7 repelling beads joined by 11 springs

Classical beads a to g move in a plane. Each of the springs ab, ae, bc, be, bg, cd, de, df, dg, ef, fg has the energy r²/2, and each of the 21 pairs of beads adds 1/r², r being their distance. Springs can cross. Enclose the lowest energy E₀.

Bounds are rounded outwards (lower ones down, upper ones up), the best c down, and energies in other dimensions up. Unless stated otherwise, gaps come from the printed bounds.

For any w > 0, 1/r² ≥ m(w) − wr²/2 with m = √(2w), and equality at w = 2/r⁴. Giving each pair a weight w leaves Σ m(w) plus a quadratic form in the positions, with the matrix Ω = L − L(w), where L is the springs' graph Laplacian and L(w) that of the weights. So Ω ⪰ 0 proves E₀ ≥ Σ m(w).

Equal weights. The degrees are 2, 4, 2, 4, 4, 3, 3, and det(λ − L) = λ(λ² − 6λ + 7)(λ⁴ − 16λ³ + 91λ² − 216λ + 178). Its lowest nonzero root, 1.5858, must cover the eigenvalue 7w of L(w), so w = 0.2265 (rounded down) and E₀ ≥ 14.13.

Paths. There are 11, 10 pairs at graph distances D = 1, 2. Try w = c/D⁴. By Cauchy–Schwarz a pair's r² is at most D times the sum of r² along a shortest path, so it loads each spring there by c/D³, shared equally among such paths. The eight heaviest loads, divided by c, are
bg: 1 + (8/3)/8 = 1.3333
bc cd: 1 + (7/3)/8 = 1.2917
de: 1 + (13/6)/8 = 1.2708
ab ae: 1 + 2/8 = 1.25
ef: 1 + (11/6)/8 = 1.2292
be: 1 + (5/3)/8 = 1.2083
dg: 1 + (7/6)/8 = 1.1458
df: 1 + 1/8 = 1.125
Loads up to 1 keep Ω ⪰ 0, so c ≈ 0.7500. The unrounded c gives m ≈ 1.2247, 0.3062 and E₀ ≥ 16.53. Testing Ω directly allows c = 0.8241, for 17.33.

Free weights. E is convex in the Gram matrix of the beads, so its minimum in 6 dimensions is easy to find, and its unrounded distances give the best w, here rounded down.
pairs | D | r | w | m | r in 2D
ab | 1 | 1.276 | 0.754 | 1.2280 | 1.28
ae | 1 | 1.274 | 0.758 | 1.2313 | 1.26
bc | 1 | 1.335 | 0.629 | 1.1216 | 1.20
be | 1 | 1.262 | 0.787 | 1.2546 | 1.23
bg | 1 | 1.381 | 0.55 | 1.0488 | 2.04
cd | 1 | 1.322 | 0.655 | 1.1446 | 1.36
de | 1 | 1.315 | 0.667 | 1.1550 | 1.24
df | 1 | 1.207 | 0.943 | 1.3733 | 1.20
dg | 1 | 1.250 | 0.818 | 1.2791 | 0.95
ef | 1 | 1.286 | 0.732 | 1.2100 | 1.30
fg | 1 | 1.252 | 0.815 | 1.2767 | 1.24
ac | 2 | 2.353 | 0.0652 | 0.3611 | 2.46
ad | 2 | 2.371 | 0.0633 | 0.3558 | 2.11
af | 2 | 2.448 | 0.0557 | 0.3338 | 2.55
ag | 2 | 2.363 | 0.0641 | 0.3581 | 3.04
bd | 2 | 1.559 | 0.338 | 0.8222 | 1.11
bf | 2 | 2.001 | 0.124 | 0.4980 | 2.07
ce | 2 | 1.950 | 0.138 | 0.5254 | 2.25
cf | 2 | 2.417 | 0.0586 | 0.3423 | 2.56
cg | 2 | 1.850 | 0.17 | 0.5831 | 1.87
eg | 2 | 1.645 | 0.273 | 0.7389 | 2.02
Ω has the diagonal 0.24, 0.818, 0.284, 0.516, 0.645, 0.272, 0.31, and exact elimination finds only the positive pivots 0.240, 0.566, 0.103, 0.006, 0.004, 0.003. So E₀ ≥ 18.24. Weights of 14 digits (<0.01 s) give 18.25, and with the best of 150 descents in 2D,
18.25 ≤ E₀ ≤ 19.30.

Relative to the upper bound, the gap is 27% with equal weights, 14% with paths, 10% with the best c and 5.4% with free weights. The relaxed optimum spans 3 dimensions (numerically), with Σx² = 4.50, 3.32, 1.21 along its principal axes. The trial has Σx² = 6.03, 4.01. Of the gap, from unrounded values, 12.7% is the quadratic form Ω, and the tangents lose 87.3%, led by the rows of bg (31.8%), bd (19.3%) and dg (18.5%). The best energies found in 1D (28.42) and in 3D (18.26) obey the same bound.